An electron in a layer with a Coulomb-like wall potential, a magnetic field and a Neumann wall: Temple and Lehmann bounds

In effective atomic units, H = −½ d²/dz² − 0.5/z + 0.005z² acts in the 1D continuum region 0 < z < 6, with ψ = 0 at z = 0 and ∂ψ/∂z = 0 at z = 6. A magnetic field B = 0.1 lies in the plane of the walls, and the momentum along them centres its parabola at z = 0. Enclose E, the lowest level.

Bounds, including intermediate ones, are rounded outwards (lower ones down, upper ones up). Gaps and percentages come from the printed numbers.

If E < ρ ≤ E₂, the second level, then (H − E)(H − ρ) ≥ 0. That gives Temple's E ≥ ⟨H⟩ − variance/(ρ − ⟨H⟩) whenever ⟨H⟩ < ρ. A polynomial with one node whose local energy Hψ/ψ is proved to exceed 0.153 shows that E₂ does too. Rounding down, take ρ = 0.15.

Put z = 6x and write ψ = f(x). On 0 < x < 1,
  Hf = [−25x f″ − (150 − 324x³)f]/(1800x).
The measure is dx, and f needs f(0) = 0 and f′(1) = 0. The first three basis functions are
  f₁ = 2x − x²,  Hf₁ = −5/36 + (1/12)x + (9/25)x³ − (9/50)x⁴
  f₂ = 3x² − 2x³,  Hf₂ = −1/12 − (1/12)x + (1/6)x² + (27/50)x⁴ − (9/25)x⁵
  f₃ = 4x³ − 3x⁴,  Hf₃ = −(1/3)x + (1/6)x² + (1/4)x³ + (18/25)x⁵ − (27/50)x⁶
i, j | ⟨fᵢ, fⱼ⟩ | ⟨fᵢ, Hfⱼ⟩ | ⟨Hfᵢ, Hfⱼ⟩
1, 1 | 8/15 | −3083/378000 | 45049/5670000
1, 2 | 13/30 | 17/3600 | 406661/56700000
2, 2 | 13/35 | 379/25200 | 61877/8662500
1, 3 | 38/105 | 16/1575 | 1573723/249480000
2, 3 | 9/28 | 1219/63000 | 2971649/415800000
3, 3 | 2/7 | 66701/2772000 | 2293391/270270000

Alone, f₁ has ⟨H⟩ = −3083/201600 ≈ −0.015293 and variance 0.014663. Subtracting 0.014663/0.16529 ≈ 0.088711 gives E ≥ −0.1041.
The 2×2 secular equation ε² − 0.0871502ε − 0.0140504 ≈ 0 has roots −0.082714 and 0.16987 (rounded up), so E ≤ −0.082714. Lehmann's vector, which maximizes the Temple bound, is near
  f = 2f₁ − f₂ = 4x − 5x² + 2x³,
  Hf = −7/36 + (1/4)x − (1/6)x² + (18/25)x³ − (9/10)x⁴ + (9/25)x⁵,
with ⟨H⟩ = −13787/291600 ≈ −0.047281 and variance 0.011032. Subtracting 0.011032/0.19728 ≈ 0.055921 gives E ≥ −0.1033.
The 3×3 secular equation ε³ − 0.725760ε² + 0.0284323ε + 0.00914032 ≈ 0 has roots −0.089856, 0.15367 and 0.66195 (rounded up), so E ≤ −0.089856. Lehmann's vector is near
  f = 7f₁ − 11f₂ + 4f₃ = 14x − 40x² + 38x³ − 12x⁴,
  Hf = −1/18 + (1/6)x − (7/6)x² + (88/25)x³ − (36/5)x⁴ + (171/25)x⁵ − (54/25)x⁶,
with ⟨H⟩ = −1453/23265 ≈ −0.0625 and variance 0.006389. Subtracting 0.006389/0.2125 ≈ 0.0301 gives E ≥ −0.0926.

More polynomials close the gap, which is given relative to Δ = E₂ − E ≈ 0.244:
functions | Ritz upper | Temple with Ritz's vector | Lehmann lower | gap/Δ | seconds
1 | −0.015 | −0.105 | −0.105 | 0.37 | 0.002
2 | −0.082 | −0.117 | −0.103 | 0.086 | 0.003
3 | −0.0898 | −0.0946 | −0.0925 | 0.011 | 0.004
4 | −0.090252 | −0.090366 | −0.090305 | 2.2e-4 | 0.005
6 | −0.09025590 | −0.09025678 | −0.09025634 | 1.8e-6 | 0.007
8 | −0.09025591439 | −0.09025591474 | −0.09025591454 | 6.1e-10 | 0.01

At ρ = 0.15, raising the lower bound from −0.0925 to −0.09025591454 closes 83% of the 3-function gap.

Local-energy bounds on the same level with ∂ψ/∂z = −σψ at z = 6:
σ | lower | upper
0 | −0.09026 | −0.09025
0.2 | −0.08660 | −0.08659
2 | −0.07884 | −0.07883
∞ (ψ = 0) | −0.07542 | −0.07541